A Delsarte–Yudin test of the axes through a regular simplex with 5 vertices as a ground state of 1/r³ on ℝP³

N = 5 undirected axes in ℝ⁴ act as classical particles. Two at an angle θ have the distance r = sin θ. (As unit quaternions they are orientations of a rigid body, and θ is half the rotation angle.) The energy E sums 1/r³ over all 10 pairs, and E₀ is its minimum. The candidate is the axes through the vectors in ℝ⁵ with 1 entry 4 and 4 entries −1, normalized, in the hyperplane of zero sum.

Bounds are rounded outwards (lower ones down, upper ones up).

Each has squared length 20. Moving j of the positive entries, in C(1, j) C(4, j) ways, lowers the dot product by 25j, so the inner product of the unit vectors is 1 − (5/4)j. For axes these inner products are squared.

With t = cos²θ, a pair has f(t) = 1/(1 − t)^(3/2). The zonal polynomials of ℝP³ are P₁ = (4t − 1)/3, P₂ = (16t² − 12t + 1)/5, P₃ = (64t³ − 80t² + 24t − 1)/7, … Decimals are calculated from unrounded values, and then rounded.
t | partners n | f | P₁ | P₂ | P₃
1/16 | 4 | 1.101649 | −1/4 | 1/16 | 13/448
So E/N = ½ Σ n f = 2.2033. The candidate's structure factors S_k = 1 + Σ n P_k are S₁ = 0, S₂ = 5/4, S₃ = 125/112, so it's a 1-design. Any configuration's S_k are sums of squares, and for h = Σ c_k P_k,
2E/N = 5c₀ − h(1) + Σ n (f − h) + Σ_(k≥1) c_k S_k.
A bound needs h ≤ f and c₁, c₂, … ≥ 0.

Equality needs h to touch f at the candidate's value of t, tangentially. That takes degree 1, which the design's strength covers. At t = 1/16, f = 1.101649 and f′ = 1.762638, so the tangent is h = 1.432143 + 1.321978 P₁. The slack f − h = (t − 1/16)² f⁽²⁾(ξ)/2 is nonnegative, like every derivative of f.

Hence E₀/N ≥ (5c₀ − h(1))/2 ≈ (5 × 1.432143 − 2.754121)/2. Both slack sums vanish exactly on the candidate, so it is a ground state, and 2.20329 ≤ E₀/N ≤ 2.20330. Newton's products have no negative coefficient on P₁, P₂, …, so the proof works for every f with nonnegative derivatives: the candidate is universally optimal in Cohn and Kumar's sense.